Envelope bounds from Coulomb and oscillator tangents

(a) A particle in three dimensions has H = −∇² + V with V = 2r + ln r (ħ²/2m = 1). E(n, ℓ) is the level with n radial nodes and angular momentum ℓ. Enclose E(0, 1), E(0, 4) and E(2, 1).
(b) As in (a), with V = 2r + 8 ln r.

Bounds are rounded outwards (lower ones down, upper ones up). Percentage gaps come from the rounded numbers as printed.

(a) Here V′ = 2 + 1/r, and
  (r²V′)′ = 1 + 4r ≥ 0
  (V′/r)′ = −2/r³ − 2/r² ≤ 0
So V is convex in −1/r and concave in r². It lies above each tangent A − Z/r, with levels A − Z²/(2n + 2ℓ + 2)², and below each tangent B + ω²r², with levels B + ω(4n + 2ℓ + 3).

E(0, 1). The best Coulomb contact solves r³V′ = 8, near r = 1.44. At r = 3/2, Z = r²V′ = 6 and A = V + rV′ = 7 + ln(3/2), so E ≥ 7 + ln(3/2) − (3/2)² = 19/4 + ln(3/2) > 5.15. For the oscillator r³V′ = 25/2 near 1.69. At r = 5/3, ω² = V′/(2r) = 39/50 and B = V − rV′/2 = 7/6 + ln(5/3), so E ≤ 7/6 + ln(5/3) + 5√(39/50) < 6.10.

E(0, 4). The best Coulomb contact solves r³V′ = 50, near r = 2.77. At r = 8/3, Z = r²V′ = 152/9 and A = V + rV′ = 35/3 + ln(8/3), so E ≥ 35/3 + ln(8/3) − (76/45)² > 9.79. For the oscillator r³V′ = 121/2 near 2.96. At r = 3, ω² = V′/(2r) = 7/18 and B = V − rV′/2 = 5/2 + ln 3, so E ≤ 5/2 + ln 3 + 11√(7/18) < 10.46.

E(2, 1). The best Coulomb contact solves r³V′ = 32, near r = 2.36. At r = 5/2, Z = r²V′ = 15 and A = V + rV′ = 11 + ln(5/2), so E ≥ 11 + ln(5/2) − (15/8)² = 479/64 + ln(5/2) > 8.40. For the oscillator r³V′ = 169/2 near 3.32. At r = 3, ω² = V′/(2r) = 7/18 and B = V − rV′/2 = 5/2 + ln 3, so E ≤ 5/2 + ln 3 + 13√(7/18) < 11.71.

The bounds, and their gap as a share of the state's kinetic energy, are
level | lower | upper | numerical (uncertified) | kinetic energy (uncertified) | gap
E(0, 1) | 5.15 | 6.10 | 5.801 | 2.13 | 45%
E(0, 4) | 9.79 | 10.46 | 10.264 | 3.41 | 20%
E(2, 1) | 8.40 | 11.71 | 10.875 | 3.63 | 91%

(b) Here V′ = 2 + 8/r, and
  (r²V′)′ = 8 + 4r ≥ 0
  (V′/r)′ = −16/r³ − 2/r² ≤ 0
So V is convex in −1/r and concave in r².

E(0, 1). The best Coulomb contact solves r³V′ = 8, near r = 0.903. At r = 7/8, Z = r²V′ = 273/32 and A = V + rV′ = 23/2 + 8 ln(7/8), so E ≥ 23/2 + 8 ln(7/8) − (273/128)² > 5.88. For the oscillator r³V′ = 25/2 near 1.11. At r = 1, ω² = V′/(2r) = 5 and B = V − rV′/2 = −3, so E ≤ −3 + 5√5 < 8.19.

E(0, 4). The best Coulomb contact solves r³V′ = 50, near r = 2.04. At r = 2, Z = r²V′ = 24 and A = V + rV′ = 16 + 8 ln 2, so E ≥ 16 + 8 ln 2 − (12/5)² = 256/25 + 8 ln 2 > 15.78. For the oscillator r³V′ = 121/2 near 2.21. At r = 7/3, ω² = V′/(2r) = 57/49 and B = V − rV′/2 = 8 ln(7/3) − 5/3, so E ≤ 8 ln(7/3) − 5/3 + 11√(57/49) < 16.98.

E(2, 1). The best Coulomb contact solves r³V′ = 32, near r = 1.68. At r = 3/2, Z = r²V′ = 33/2 and A = V + rV′ = 14 + 8 ln(3/2), so E ≥ 14 + 8 ln(3/2) − (33/16)² > 12.98. For the oscillator r³V′ = 169/2 near 2.54. At r = 5/2, ω² = V′/(2r) = 26/25 and B = V − rV′/2 = 8 ln(5/2) − 3/2, so E ≤ 8 ln(5/2) − 3/2 + 13√(26/25) < 19.09.

The bounds, and their gap as a share of the state's kinetic energy, are
level | lower | upper | numerical (uncertified) | kinetic energy (uncertified) | gap
E(0, 1) | 5.88 | 8.19 | 7.051 | 5.06 | 46%
E(0, 4) | 15.78 | 16.98 | 16.426 | 6.16 | 19%
E(2, 1) | 12.98 | 19.09 | 16.818 | 6.36 | 96%